Model of an ion on its carrier and first blue sideband with a Stark term: lowest level of a sector

A doublet (σz = ±1, σ₊ = σ₋† = |↑⟩⟨↓|) couples to an untruncated oscillator a. In units of a's quantum,
H = a†a + 0.25σz − 0.1σz a†a + 0.25(σ₊ + σ₋) + 0.4(a†σ₊ + aσ₋).
Enclose the lowest energy E among the states that H connects to |0,↑⟩ (no quanta).

Bounds are rounded outwards (lower ones down, upper ones up). Gaps, misses and percentage errors come from the printed numbers.

aσ₋ annihilates |0,↑⟩, and σ₋ and a†σ₊ alternately generate |0,↑⟩, |0,↓⟩, |1,↑⟩, |1,↓⟩, |2,↑⟩, …. In this chain d(n) = ⟨n|H|n⟩ and β(n) = ⟨n−1|H|n⟩², counting sites from 0.
|j,↑⟩: d(2j) = j + 0.25 − 0.1j = 0.9j + 0.25, β(2j) = 0.16j.
|j,↓⟩: d(2j+1) = j − 0.25 + 0.1j = 1.1j − 0.25, β(2j+1) = 0.0625.
Thus d = 0.25, −0.25, 1.15, 0.85, 2.05, 1.95, 2.95, 3.05, … and β = 0, 0.0625, 0.16, 0.0625, 0.32, 0.0625, 0.48, 0.0625, ….

For any weight q > 0, a link can lower the energy by at most qψ(n)² + (β/q)ψ(n−1)², by a completed square. So H ≥ diag R, with R(n) = d(n) − q(n) − β(n+1)/q(n+1) and q(0) = 0. The weights q(2j) = 0.8j and q(2j+1) = 0.1 give
R(2j) = 0.9j + 0.25 − 0.8j − 0.625 = 0.1j − 0.375,
R(2j+1) = 1.1j − 0.25 − 0.1 − 0.2 = 1.1j − 0.55.
So R = −0.375, −0.55, −0.275, 0.55, −0.175, … and E ≥ R(1) = −0.55.

Now keep sites 0 to 4 exact. For the tail, q(2j) = 0.8j and q(2j+1) = 1 give
R(2j) = 0.9j + 0.25 − 0.8j − 0.0625 = 0.1j + 0.1875,
R(2j+1) = 1.1j − 0.25 − 1 − 0.2 = 1.1j − 1.45.
Beyond site 4, R(n) ≥ R(6) = 0.4875 ≥ x = −0.444, so there the pivots of H − x, eliminated inwards by p(n) = d(n) − x − β(n+1)/p(n+1), are at least q(n). From q(5) = 1, rounding down:
p(4): 2.494 − 0.0625/1 → 2.4315
p(3): 1.294 − 0.32/2.4315 → 1.1623
p(2): 1.594 − 0.0625/1.1623 → 1.5402
p(1): 0.194 − 0.16/1.5402 → 0.0901
p(0): 0.694 − 0.0625/0.0901 → 0.0003
All are positive, so E ≥ −0.444. The state ψ = (18, −50, 13, −3, 1) has Σψ² = 3003 and Σdψ² = 81 − 625 + 194.35 + 7.65 + 2.05 = −339.95, and the links subtract 2(900√0.0625 + 650√0.16 + 39√0.0625 + 3√0.32) ≥ 992.89, so ⟨H⟩ ≤ (−339.95 − 992.89)/3003 ≤ −0.4438.

The coupling lowers the level by S = d(1) − E ≈ 0.194. Each row is a separate certificate, whose pivots keep more digits than the worked ones.
last site kept | lower (pivots) | upper (chain cut there) | gap/S | time
1 | −0.54 | −0.35 | 0.98 | 2 ms
2 | −0.4445 | −0.4410 | 0.018 | 4 ms
3 | −0.44414 | −0.44364 | 0.0026 | 6 ms
4 | −0.4439485 | −0.4439399 | 4.4e-5 | 3 ms
5 | −0.44394374 | −0.44394341 | 1.7e-6 | 4 ms
6 | −0.4439436428 | −0.4439436382 | 2.4e-8 | 4 ms

The bound −0.55 misses by 55% of S, of which 35% is ⟨R⟩ − R(1) and 65% the dropped squares. Uncertified, ⟨a†a⟩ ≈ 0.0590 and ⟨σz⟩ ≈ −0.671.

Second-order perturbation theory about site 1 gives −0.25 − 0.0625/0.5 − 0.16/1.4 ≈ −0.489, which is too low by 23% of S.

With the couplings scaled by λ, new round weights, and the miss and S taken from each row's upper bound:
λ | bound from the least R | E | its miss/S
0.25 | −0.2750 | [−0.2647, −0.2646] | 71%
0.5 | −0.3500 | [−0.3059, −0.3058] | 79%
1.5 | −0.800 | [−0.628, −0.627] | 46%
2 | −1.250 | [−0.839, −0.838] | 70%
3 | −2.100 | [−1.321, −1.320] | 73%